C–H stretches of thioacetyl fluoride with 2 quanta

In thioacetyl fluoride (SMILES CC(F)=S), take 3 C–H bonds that share their C atom, and no other motion. With Δrᵢ a bond's extension and Morse parameters a = (1.91, 1.93, 1.93) Å⁻¹, let xᵢ = aᵢΔrᵢ ∈ ℝ, pᵢ = −i∂/∂xᵢ and yᵢ = 1 − exp(−xᵢ). Masses, angles and B3LYP/def2-SVP force constants, rounded, give in cm⁻¹

H = 66.1p₁² + 67.5(p₂² + p₃²) − 3.54(p₁p₂ + p₁p₃) − 3p₂p₃ + 38200y₁² + 35400(y₂² + y₃²) + 150(y₁y₂ + y₁y₃) + 370y₂y₃.

With eigenvalues E₀ ≤ E₁ ≤ … counted by multiplicity, enclose the cluster E₄ to E₉, in which the bonds share 2 quanta. All claims are about this model, not about experiment.

Bounds, including derived ones and the highest Ritz value, are rounded outwards (lower ones down, upper ones up), and the fraction paid for each cross term is rounded up. Percentages come from the printed numbers.

Uncoupled, the Morse levels are 3178.062(v + ½) − 66.1(v + ½)² for bond 1 and 3091.602(v + ½) − 67.5(v + ½)² for bonds 2, 3. In products of those states the cluster's diagonal energies are 10590.7 for |200⟩; 10634.2 for |110⟩, |101⟩; 10409.9 for |020⟩, |002⟩; 10545.6 for |011⟩. Moving one quantum gives elements such as ⟨200|H|110⟩ = −49.1, ⟨110|H|101⟩ = −24.6, ⟨110|H|020⟩ = −49.0, ⟨110|H|011⟩ = −35.9 and ⟨020|H|011⟩ = −33.5; for harmonic bonds 1 and 2 with a single quantum it would be −1.77·23.46 + 75/23.46 = −38.3, where 23.46 is the geometric mean of √(38200/66.1) and √(35400/67.5). The eigenvalues of this block are the usual local-mode estimate, and are not bounds.

To count levels, pay for each cross term out of its two squares (2|ab| ≤ a² + b²). That leaves (0.946, 0.95, 0.95) of the pᵢ² terms and (0.994, 0.991, 0.991) of the yᵢ² terms, so H is at least a sum of Morse oscillators with levels 3081.777(v + ½) − 62.5306(v + ½)² for bond 1 and 2999.730(v + ½) − 64.125(v + ½)² for bonds 2, 3. It gives E₄ ≥ 10107.6, which is 265 too low. But it has just 10 states with at most 2 quanta, and the lowest of the others, |003⟩, proves E₁₀ ≥ 12722.6.

That is 2039 above the highest Ritz value in those 10 products, 10683.83, so Temple's inequality, with that Ritz vector's variance, gives E₉ ≥ 10678.73. For the other levels it would divide by spacings inside the cluster. Lehmann's method needs only the outer gap: if (H − λ)(H − 12722.6) is negative on a j-dimensional space, then E_(10−j) > λ. The table gives the distance between Lehmann's and Ritz's bounds before rounding, for three levels and for the widest in the cluster, which is also given relative to the cluster's spread of 310.

quanta in the basis | functions | E₀ | E₄ | E₉ | widest | widest/spread | time
≤ 2 | 10 | 0.060 | 7.5 | 5.1 | 7.6 | 2.5% | 60 ms
≤ 4 | 35 | 0.00049 | 1.1 | 0.53 | 1.1 | 0.35% | 80 ms
≤ 6 | 84 | 8.5×10⁻⁶ | 0.013 | 0.0092 | 0.013 | 0.0042% | 100 ms
≤ 8 | 165 | 4.9×10⁻⁷ | 0.00036 | 0.00025 | 0.00036 | 0.00012% | 500 ms

The best enclosures are 4629.75511 ≤ E₀ ≤ 4629.75513 and the following. The last column is the Ritz state's weight on products with all quanta in one bond, uncertified.

level | enclosure | block's eigenvalue | which is | weight
E₄ | [10372.1404, 10372.1408] | 10374.98 | too high | 0.80
E₅ | [10399.3534, 10399.3538] | 10401.59 | too high | 0.96
E₆ | [10526.0205, 10526.0209] | 10528.49 | too high | 0.51
E₇ | [10565.6636, 10565.6639] | 10567.64 | too high | 0.34
E₈ | [10666.3742, 10666.3746] | 10668.05 | too high | 0.04
E₉ | [10682.0349, 10682.0353] | 10683.59 | too high | 0.34

The same calculation encloses the lower clusters. The lowest 3 levels of a cluster span [153.17, 153.18] with 1 quantum and [153.87, 153.89] with 2. So for these C–H bonds the span provably grows from 1 to 2 quanta.

Gaps and ratios use the printed bounds unless stated. Intermediate decimals and uncertified values are each rounded from full precision.